Consistent marginals for a spin-½ chain with XX and Z terms

Each site n ∈ ℤ has a spin ½, with Pauli matrices Xₙ, Yₙ, Zₙ, and

H = Σₙ [−XₙXₙ₊₁ + Zₙ].

Bound the ground-state energy per site, e, by requiring a cluster's density matrix to look translation invariant.

Gaps and percentages come from the printed, rounded numbers.

On sites 1…4, sharing each term equally among its copies gives

K = −(1/3) (X₁X₂ + X₂X₃ + X₃X₄) + (1/4) (Z₁ + Z₂ + Z₃ + Z₄),

whose translates add up to H. The sectors of K begin at −1.3353 for even parity of the number of steps down from all spins up and −1.223 for odd. So e ≥ −1.3353 (bounds are verified and rounded outwards). Averaged over translations, the true state has the same reduced density matrix (marginal) on sites 1, 2, 3 and on 2, 3, 4, and minimizing ⟨K⟩ under that condition raises the bound to −1.3066. To see what matters, each row below requires one more operator to have the same mean on all its copies in the cluster. Each was picked for its gain and simplicity, from up to 13 tried at that step.

operator | copies' means in the previous optimal density matrix | e ≥ | part of the full gain so far
Zₙ | −0.76, −0.61, −0.61, −0.76 | −1.3133 | 77%
XₙXₙ₊₁ | 0.68, 0.59, 0.68 | −1.3066 | 100%

The multipliers of these conditions add terms that cancel between translates. Rounded, they give the certificate

K′ = −0.25 X₁X₂ − 0.5 X₂X₃ − 0.25 X₃X₄ + 0.05 Z₁ + 0.45 Z₂ + 0.45 Z₃ + 0.05 Z₄.

The sectors of K′ begin at −1.3086 for even parity and −1.281 for odd. So e ≥ −1.3086. The last row's −1.3066 uses the multipliers before rounding, in a separate certificate.

On sites 1…5, equal shares give −1.3226, and equal marginals on 1…4 and on 2…5 give −1.2945.

operator | copies' means in the previous optimal density matrix | e ≥ | part of the full gain so far
Zₙ | −0.77, −0.62, −0.60, −0.62, −0.77 | −1.3031 | 69%
XₙXₙ₊₁ | 0.677, 0.603, 0.603, 0.677 | −1.2945 | 100%

Rounded, the multipliers of these conditions give

K″ = −0.15 X₁X₂ − 0.35 X₂X₃ − 0.35 X₃X₄ − 0.15 X₄X₅ + 0.05 Z₁ + 0.25 Z₂ + 0.4 Z₃ + 0.25 Z₄ + 0.05 Z₅.

The sectors of K″ begin at −1.262 for even parity and −1.29492 for odd. So e ≥ −1.2950. The last row's −1.2945 uses the multipliers before rounding, in a separate certificate.

Matrix-product states of bond dimension χ give e ≤ −1.272 (χ = 2) and −1.273 (χ = 4 to 32). The best product state found has −1.2500, so the correlation energy is about 0.0230. The table's three lower bounds impose no condition, equal means for the terms of H, and equal marginals. The gap from the third to −1.273 is given relative to the correlation energy.

cluster | states | no condition | terms of H | marginals | gap | time
1, 2 | 4 | −1.415 | −1.415 | −1.415 | 617% | 0.01 s
1, 2, 3 | 8 | −1.359 | −4/3 | −4/3 | 262% | 0.01 s
1…4 | 16 | −1.3353 | −1.3066 | −1.3066 | 146% | 0.02 s
1…5 | 32 | −1.3226 | −1.2945 | −1.2945 | 93% | 0.02 s
1…6 | 64 | −1.315 | −1.288 | −1.288 | 65% | 0.04 s
1…7 | 128 | −1.3085 | −1.284 | −1.284 | 48% | 0.4 s

Hence −1.284 ≤ e ≤ −1.273. The lower bound comes from the marginals on sites 1…7, by a separate certificate that is not printed. On sites 1…7, operators outside H add nothing to the digits of −1.284.

uncertified mean | optimum on 4 spins | on 7 | trial state
XₙXₙ₊₁ | 0.653 | 0.642 | 0.637
Zₙ | −0.653 | −0.642 | −0.636

The optimum has entropy under 0.01 bits on sites 1…4 but 0.67 on 1, 2, 3, a drop that no translation-invariant state can have. On 1…7 the drop is 0.68 bits.

With coefficient g on O = Zₙ, equal marginals within sites 1…6 and freshly optimized trial states with χ ≤ 16 give:

g | e ≥ | e ≤ | product state | gap | ⟨O⟩ at the optimum | in the trial state
0.25 | −1.015697 | −1.015687 | −1.015625 | 16% | −0.126 | −0.126
0.5 | −1.06412 | −1.06354 | −1.06250 | 56% | −0.265 | −0.259
1 | −1.288 | −1.273 | −1.2500 | 65% | −0.644 | −0.636
1.5 | −1.6762 | −1.6719 | −1.5625 | 3.9% | −0.865 | −0.877
2 | −2.1283 | −2.1270 | −2.0000 | 1.0% | −0.932 | −0.934